Resonant atoms and molecules on the triangular lattice at filling 1

Each site of the infinite triangular lattice holds any number of atoms a and molecules b, with n = n_a + 2n_b. A site has 6 neighbours.
H = −Σ_⟨ij⟩ K_ij + Σ u_i, with K_ij = a_i†a_j + ½b_i†b_j + h.c. and u = 15n(n − 1) + 30n_b − (15/2)(b†a² + h.c.).
Bound e, the lowest energy per site at mean density ⟨n⟩ = 1.

Bounds and percentage ranges are rounded outwards (lower ends down, upper ends up), and the tail's coefficients down. Gaps and other percentages come from the printed numbers.

Anderson's bound writes H as a sum of overlapping cluster Hamiltonians h, each at least its lowest level. A chemical potential handles the density: replacing u by v = u − 2n shifts e by −2. Each h conserves N = Σ n, so small N can be diagonalized (levels at or near the minimum are rounded down, to certified floors). For the tail of large N, h is bounded by a sum of one-site floors, since ±K_ij ≤ n_i + n_j, and b†a² + h.c. ≤ 4n_b + ¼n_a(n_a − 1) gives u ≥ −(105/8)n + (105/8)n².
A bond has h = −K₁₂ + (1/6)(v₁ + v₂). On |b, 0⟩, |a, a⟩, |a², 0⟩ (symmetrized) it is [53/6, 0, −(5/4)√2; 0, −2/3, −2; −(5/4)√2, −2, 13/3]. For N = 0…2 the lowest levels are 0, −1.333, −1.4032. For whole n the floor is 2.1875n² − (169/48)n ≥ 3n − 13/3 on each end, so h ≥ 3N − 26/3, which is at least 0.3333 from N = 3 on. So e ≥ 2 + 3 × (−1.4032) ≥ −2.210.

For the star of bonds around a site, let h be 0.67u − 7.38n at the centre, plus the mean of 0.33u − 1.54n − 3K over its 6 neighbours. For N = 0…10 the lowest levels are 0, −7.585, −8.261, −8.816, −9.257, −9.577, −9.762, −9.766, −9.205, −8.409, −7.425, and none is below −6.261 from there to N = 13. For whole n the floor is 8.79375n² − 19.174n ≥ 2n − 12.381 on the centre and 0.72187n² − 1.4786n ≥ 2n − 4.06972 on each of 6 tips, so h ≥ 2N − 36.8, which is at least −8.8 from N = 14 on. The stars add up to H with u replaced by u − 8.92n, so e ≥ 8.92 − 9.766 ≥ −0.846.

Trial states bound e from above. The best Gutzwiller product of one-site states that was found has probabilities P(0), P(1), … ≈ 0.059, 0.882, 0.058, 0.001, <0.001, … with |⟨a⟩| = 0.55 and |⟨b⟩| = 0.02. From its unrounded amplitudes, on-site energy 1.618 and hopping −1.829 give e ≤ −0.211. Products of clusters of 2 sites, holding 1/6 of the bonds, give −0.248. Those of 3 sites, holding 1/3 of the bonds, give −0.294. Those of 4 sites, holding 5/12 of the bonds, give −0.319. A pair gas starts from n = 1 everywhere, each site in its lowest state, with energy 0. Exciting a bond to the normalized first-order correction to its two sites costs Δ = 300/11, with matrix element τ = 1.969. Let ψ be the square root of a distribution that excites disjoint bonds with weight y² each, y = 0.069. As ψ ≥ 0 and no off-diagonal element of H is positive, other hops can be dropped, and a bond that is excited with probability w adds at most w(Δ − 2τ/y). The monomer–dimer recursion gives w ≥ 0.004526. With 3 bonds per site that adds at most −0.404, so e ≤ −0.404.

In the table, a cluster's bonds first have equal weights within a class, each with its share of its ends. Then each u, n and bond gets its own weight. The chemical potential is optimized for every entry. Sectors up to the listed N are certified one by one, on symmetric states, which hold the lowest level by Perron–Frobenius. A star's rim is the bonds among its tips. Gaps from the reweighted bounds to −0.404 are relative to T = 0.775, the size of the retained hopping energy in the pair gas.
clusters | sites | N ≤ | states in the largest sector | e ≥ (equal) | e ≥ (reweighted) | gap | seconds
bonds | 2 | 18 | 195 | −2.210 | −2.210 | 233% | 0.2
pairs of adjacent bonds | 3 | 6 | 66 | −1.663 | −1.563 | 150% | 0.1
triangles | 3 | 6 | 27 | −1.554 | −1.554 | 148% | 0.05
two triangles on one bond | 4 | 8 | 338 | −1.289 | −1.249 | 109% | 0.3
stars | 7 | 13 | 4264 | −0.921 | −0.846 | 57% | 1
stars with their rims | 7 | 13 | 47347 | −0.973 | −0.846 | 57% | 28

Once averaged over the lattice's symmetries, a state has the same ⟨n⟩, ⟨u⟩ and ⟨K⟩ throughout each class, and reweighting exploits that. The optimum of the equally weighted stars with their rims has these uncertified averages:
part | averages | its best share of the class's u or K
α: 1 site of degree 6 | ⟨n⟩ = 1.00, ⟨u⟩ = 1.52 | 0.67
β: 6 sites of degree 3 | ⟨n⟩ = 1.00, ⟨u⟩ = 1.26 | 0.33
6 bonds α–β | ⟨K⟩ = 0.74 | 0.99
6 bonds β–β | ⟨K⟩ = 0.80 | 0.01
After reweighting, ⟨u⟩ = 1.40 on sites and ⟨K⟩ = 0.75 on bonds. Leaving the weights of n, of u or of the bonds unoptimized gives −0.939, −0.968 or −0.967. With all weights free, also making equivalent sites agree on every P(n) up to n = 4 gives −0.845. At the reweighted optimum (−0.846) the 7-site cluster has N = 7. Thus −0.845 ≤ e ≤ −0.404, and the Gutzwiller bound is too high by 24% to 82% of T.

With the hopping scaled by s, using reweighted stars:
s | e ≥ | Gutzwiller e ≤
1/4 | −0.032 | 0.000
1/2 | −0.148 | 0.000
3/4 | −0.399 | 0.000
5/4 | −1.522 | −0.828
3/2 | −2.395 | −1.668
2 | −4.510 | −3.710
As e is concave in s, the true hopping energy at s = 1 is at least (−2.395 + 0.404)/0.5 = −3.982 and at most (−0.404 + 0.148)/0.5 = −0.512.